The low levels of He₂H₃⁶⁺ as a trigonal bipyramid

Nuclei 1–3 (charge 1) are at height z = 0, 1.8 from the z axis, at azimuths 0°, 120° and 240°; nucleus 4 (charge 2) is at (0,0,1.8); nucleus 5 (charge 2) is at (0,0,−1.8). They are held fixed. An electron in ℝ³, at distances r₁, …, r₅ from them, has H = −½Δ − 1/r₁ − 1/r₂ − 1/r₃ − 2/r₄ − 2/r₅ in atomic units. Which levels lie below −1.62, and in what order?

Bounds are rounded outwards (lower ones down, upper ones up). Gaps come from the printed bounds.

The point group D₃h makes the sites within {1–3} and {4,5} equivalent. Its 6 symmetry sectors are named here by a function that belongs to each, about the centroid, (s) being the invariant one and φ the azimuth; (x,y) and (xz) are 2-fold. The second level of (s) is called 2(s). One s orbital on each of the 5 sites spans 2×(s), (x,y) and (z), and the 15 p orbitals span 2×(s), 3×(x,y), 2×(z), 2×(xz) and (sin 3φ).

The table gives the distances Rᵢⱼ and, from their unrounded values, the potential of the other charges Zⱼ and ⟨H⟩ (rounded up) in each nucleus's own 1s orbital.
site | to 1 | to 2 | to 3 | to 4 | to 5 | Σ Zⱼ/Rᵢⱼ | 1s energy
1 | 0 | 3.12 | 3.12 | 2.55 | 2.55 | 2.21 | −2.67
4 | 2.55 | 2.55 | 2.55 | 0 | 3.6 | 1.73 | −3.73

By Birman–Schwinger, the levels below −(1.8)²/2 are as many as the eigenvalues above 1.8 of Σ ZᵢPᵢₙ/n, where Zᵢ is site i's charge and Pᵢₙ projects on its shell n of Sturmians (hydrogen orbitals with exponent 1.8) in the inner product of −½Δ + 1.62. Past shell N, replacing 1/n by 0 can only lower that count, and by 1/(N+1) only raise it. The larger count is finite once 7/(N+1) < 1.8, from N = 3 on. Interval arithmetic gives these numbers of levels in each sector, and of states in all:
N | (s) | (x,y) | (z) | (xz) | others | states | time
2 | ≥1 | ≥0 | ≥1 | ≥0 | ≥0 | ≥2 | 20 ms
3 | 2–11 | 1–11 | 1–7 | 0–6 | 0–3 | 5–55 | 50 ms
4 | 2–5 | 1–4 | 1–3 | 0–1 | 0 | 5–18 | 60 ms
6 | 3–4 | 2 | 2–3 | 1 | 0 | 11–13 | 80 ms
8 | 3 | 2 | 3 | 1 | 0 | 12 | 0.2 s
So exactly 12 states, not counting spin, lie below −1.62.

Moving the exponent from 1.8 until a count changes encloses each level E.
level | N=4 (0.2 s) | N=8 (0.5 s) | N=15 (8.1 s) | functions | last gap/(−E)
1(s) | [−4.56, −3.22] | [−3.91, −3.68] | [−3.827, −3.784] | 642 | 1%
2(s) | [−3.10, −1.99] | [−2.89, −2.76] | [−2.844, −2.820] | 642 | 0.9%
3(s) | [−2.22, −1.51] | [−2.004, −1.981] | [−1.9973, −1.9944] | 642 | 0.1%
1(x,y) | [−2.76, −2.22] | [−2.636, −2.608] | [−2.6264, −2.6223] | 1090 | 0.2%
2(x,y) | [−2.15, −1.33] | [−1.912, −1.887] | [−1.9034, −1.8999] | 1090 | 0.2%
1(z) | [−4.55, −2.81] | [−3.86, −3.58] | [−3.757, −3.705] | 578 | 1%
2(z) | [−2.32, −1.08] | [−1.90, −1.71] | [−1.817, −1.783] | 578 | 2%
3(z) | [−2.04, −0.76] | [−1.746, −1.684] | [−1.7323, −1.7250] | 578 | 0.4%
1(xz) | [−2.18, −1.34] | [−2.003, −1.979] | [−1.9964, −1.9944] | 970 | 0.1%
Of 29 pairs of levels in different sectors, these columns order 11, 26 and 28. N = 15 proves 1(s) < 1(z) < 2(s) < 1(x,y) < (3(s), 1(xz), overlapping) < 2(x,y) < 2(z) < 3(z).

The counts are also what Lehmann's method needs. If (H−λ)(H+1.62) is negative on the span of m independent trial functions of a sector, the top m of its counted levels lie above λ. With Ritz's upper bounds, even-tempered s, p, d and f Gaussians of that symmetry give
1(s) in [−3.809804, −3.809758], 2(s) in [−2.83437, −2.83424] and 3(s) in [−2.0002, −1.9959] (141 functions, 6.3 s);
1(xz) in [−1.99618, −1.99585] (86 functions, 8.0 s).
Taking the better of each pair of bounds, 1(s) < 1(z) < 2(s) < 1(x,y) < (3(s), 1(xz), overlapping) < 2(x,y) < 2(z) < 3(z).

The first excitation, to 1(z), costs between 0.0527 and 0.105.

With all lengths times 0.5, N = 15 gives 1(s) in [−6.0538, −6.0466], 1(z) in [−5.071, −5.053], 2(s) in [−3.301, −3.282], 1(x,y) in [−3.8971, −3.8950], 3(s) in [−2.7819, −2.7797], 1(xz) in [−2.51357, −2.51277], 2(x,y) in [−2.3878, −2.3866], 2(z) in [−2.2674, −2.2586] and 3(z) in [−1.6379, −1.6347]. So on the way 2(s) crosses 1(x,y).